Is there a bond in the 6hφ state of an electron and the charges 0.8 and 0.6?

An electron in ℝ³ has H = −½Δ − 0.8/r_A − 0.6/r_B in atomic units, with A and B fixed R apart. In ξ = (r_A+r_B)/R and η = (r_B−r_A)/R, the level that becomes 6h in the united atom, 6hφ, has axial angular momentum m = 3, no node in ξ and 2 nodes in η. With its energy E(R), does W = E + 0.48/R have a well, or dip under its limit at infinite R?

Bounds are rounded outwards (lower ones down, upper ones up), with the well's depth rounded down and distances after "good to" up. The percentage comes from the printed numbers.

4fφ, 5gφ and 6hφ never cross, so at large R they end at −1/50 (n = 4 on A), −8/625 (n = 5 on A) and −9/800 (n = 4 on B), 6hφ with parabolic numbers n₁ = 0, n₂ = 0. There W ≈ −0.01125 − 8/(25R) + 800/(3R³) (uncertified), which attracts at long range through the charges 0.8 and −0.4 of the fragments.

With E = −2p²/R², 2r_Ar_B(H−E) is the sum of X = −∂(ξ²−1)∂ + 9/(ξ²−1) + p²(ξ²−1) − 1.4Rξ on ξ > 1 and Y = −∂(1−η²)∂ + 9/(1−η²) + p²(1−η²) − 0.2Rη on |η| < 1. X's lowest eigenvalue α and Y's third β grow with p and cancel at the level, so 6hφ lies above a trial energy exactly when α + β > 0 there. On Laguerre and Legendre series, X and Y are diagonal plus a sum of squares. Dropping the squares beyond a cut gives exact floors under α and β, and zeroing the coefficients beyond it gives ceilings.
An uncertified scan of the curve suggests three distances, and their energies the trial value W = −0.0149, where p² = 0.24R + 0.00745R²:
R = 40, p² ≈ 21.520: α ≥ −42 and β ≥ 44, so α + β ≥ 2.
R = 60, p² ≈ 41.220: α ≤ −57.1 and β ≤ 56.8, so α + β ≤ −0.3.
R = 80, p² ≈ 66.880: α ≥ −72.2 and β ≥ 72.5, so α + β ≥ 0.3.
So W is under −0.0149 at 60 but above it at 40 and 80, and has a minimum between. Shorter cuts at N Laguerre and L Legendre terms show how many that takes:
N | L | W(40) ≥ | W(60) ≤ | W(80) ≥ | well? | time
2 | 4 | −0.01878 | −0.01404 | −0.03236 | undecided | 8 ms
2 | 6 | −0.01438 | −0.01489 | −0.01763 | undecided | 9 ms
2 | 8 | −0.01406 | −0.01497 | −0.01535 | undecided | 9 ms
3 | 10 | −0.01355 | −0.01503 | −0.01483 | yes | 9 ms
4 | 12 | −0.01354 | −0.01503 | −0.01482 | yes | 10 ms

Closer triples narrow it. W(64) is at least 1.6×10⁻⁶ under W(62) and 8.4×10⁻⁶ under W(66). W(63.2) is at least 9.8×10⁻⁸ under W(63) and 9.1×10⁻⁹ under W(63.4). So a minimum lies within 0.2 of 63.2, where W ≤ −0.01504.

Here are more enclosures along 6hφ. The kinetic energy T, and W's slope, which the virial theorem gives as −(W+T)/R from unrounded values, are uncertified.
R | E | W + 9/800 | T | slope
38 | [−0.02577, −0.02576] | [−0.00189, −0.00187] | 0.0215 | −0.00022
51 | [−0.02417, −0.02416] | [−0.00351, −0.00349] | 0.0177 | −5.7×10⁻⁵
64 | [−0.02255, −0.02254] | [−0.00380, −0.00379] | 0.0149 | 2×10⁻⁶
79 | [−0.02092, −0.02091] | [−0.00360, −0.00358] | 0.0132 | 2.1×10⁻⁵
100 | [−0.01914, −0.01913] | [−0.00309, −0.00308] | 0.0116 | 2.7×10⁻⁵
160 | [−0.01621, −0.01620] | [−0.00196, −0.00195] | 0.0113 | 1.2×10⁻⁵
250 | [−0.01444, −0.01443] | [−0.00127, −0.00126] | 0.0113 | 5.0×10⁻⁶

To cover the gaps between these points, note that the product RE falls as R grows, with slope −T. So a floor under E at R keeps W ≥ −0.018 inwards as far as (RE + 0.48)/(−0.018):
E(250) ≥ −0.0145 gives RW ≥ −3.145, good to 175.
E(175) ≥ −0.0158 gives RW ≥ −2.285, good to 127.
E(127) ≥ −0.0175 gives RW ≥ −1.7425, good to 97.
E(97) ≥ −0.0194 gives RW ≥ −1.4018, good to 78.
E(78) ≥ −0.0211 gives RW ≥ −1.1658, good to 65.
E(65) ≥ −0.0225 gives RW ≥ −0.9825, good to 55.
E(55) ≥ −0.0237 gives RW ≥ −0.8235, good to 45.8.
E(45.8) ≥ −0.0249 gives RW ≥ −0.66042, good to 36.7.
E(36.7) ≥ −0.026 gives RW ≥ −0.4742, good to 27.
E(27) ≥ −0.0268 gives RW ≥ −0.2436, good to 14.
E(14) ≥ −0.0273 gives RW ≥ 0.0978, good to 0.
That is 11 steps. W ≥ −0.0157 takes 26 steps (0.2 s). W ≥ −0.01515 takes 68 steps (0.5 s).

So the least W for R ≤ 250 is in [−0.01515, −0.01504], a gap of 2.9% of the depth 0.00379 that comes next. 6hφ is bound by at least 0.00379 hartree (0.10 eV) against −9/800. Multiplying both charges by t, at R/t, multiplies E by t² and the repulsion by t³, so it stays bound for t < 1 + 0.00379×63.2/0.48, which is at least 1.49.